Anderson's cluster bound for the transverse-field Ising model on the infinite square lattice

Each site is bonded to its four nearest neighbours. With Pauli matrices, H = Σ J ZᵢZⱼ − Σ h Xᵢ. Enclose the ground-state energy per site, e₀, for
  (a) J = −1; h = 5
  (b) J = −1; h = 6

Bounds are rounded outwards (lower ones down, upper ones up). Percentages come from the rounded numbers as printed.

(a) The lattice contains a star with four arms, with bonds 1–2, 1–3, 1–4, 1–5. Let K be the same model on this cluster, with J = −1; h = 6 on site 1 and 1 elsewhere. Its couplings total ΣJ = −4, Σh = 10, which is what H has for 2 sites, counting half of each bond at a site. The lattice's symmetries reach every site and every bond, so all copies of K add up to a multiple of H. Hence e₀ is at least K's lowest level divided by that number of sites.

No off-diagonal element is positive, so by Perron–Frobenius some ground state is nonnegative and has every symmetry. Up to the site permutations (2 3 4 5) and (2 3), and flipping all spins, the amplitudes (with their weights) are ψ₁ on ↑↑↑↑↑ (2), ψ₂ on ↓↑↑↑↑ (2), ψ₃ on ↑↓↑↑↑ (8), ψ₄ on ↓↓↑↑↑ (8), ψ₅ on ↑↓↓↑↑ (12). The weight w counts the configurations that share an amplitude. K is symmetric for the squared norm Σ wψ², and ⟨K⟩ = Σ wψ(Kψ)/Σ wψ². On the amplitudes, K acts as
  (Kψ)₁ = −4ψ₁ − 6ψ₂ − 4ψ₃
  (Kψ)₂ = −6ψ₁ + 4ψ₂ − 4ψ₄
  (Kψ)₃ = −ψ₁ − 2ψ₃ − 6ψ₄ − 3ψ₅
  (Kψ)₄ = −ψ₂ − 6ψ₃ + 2ψ₄ − 3ψ₅
  (Kψ)₅ = −2ψ₃ − 2ψ₄ − 6ψ₅
For any positive ψ, the lowest level is a weighted average of the entry-by-entry ratios Kψ/ψ, as the overlap of ψ with that nonnegative ground state shows. So the least ratio is a lower bound (Barta). ψ = (89, 51, 64, 48, 52) gives Kψ = (−918, −522, −661, −495, −536), so e₀ ≥ (−661/64)/2 = −661/128 ≥ −5.1641.

For an upper bound, give every site the unnormalized amplitudes (1, 1) on ↑, ↓, with ⟨Z⟩ = 0 and ⟨X⟩ = 1. With 2 bonds per site, e₀ ≤ −5.

Hence −5.1641 ≤ e₀ ≤ −5, a gap of 3.3% of the trial energy's depth below the spectrum's mean (at 0).

(b) The lattice contains a star with four arms, with bonds 1–2, 1–3, 1–4, 1–5. Let K be the same model on this cluster, with J = −3; h = 20 on site 1 and 4 elsewhere. Its couplings total ΣJ = −12, Σh = 36, which is what H has for 6 sites.

Now
  (Kψ)₁ = −12ψ₁ − 20ψ₂ − 16ψ₃
  (Kψ)₂ = −20ψ₁ + 12ψ₂ − 16ψ₄
  (Kψ)₃ = −4ψ₁ − 6ψ₃ − 20ψ₄ − 12ψ₅
  (Kψ)₄ = −4ψ₂ − 20ψ₃ + 6ψ₄ − 12ψ₅
  (Kψ)₅ = −8ψ₃ − 8ψ₄ − 20ψ₅
ψ = (75, 46, 59, 46, 50) gives Kψ = (−2764, −1684, −2174, −1688, −1840), so e₀ ≥ (−2764/75)/6 = −1382/225 ≥ −6.1423.

For an upper bound, give every site the unnormalized amplitudes (1, 1) on ↑, ↓, with ⟨Z⟩ = 0 and ⟨X⟩ = 1. With 2 bonds per site, e₀ ≤ −6.

Hence −6.1423 ≤ e₀ ≤ −6, a gap of 2.4% of the trial energy's depth below the spectrum's mean (at 0).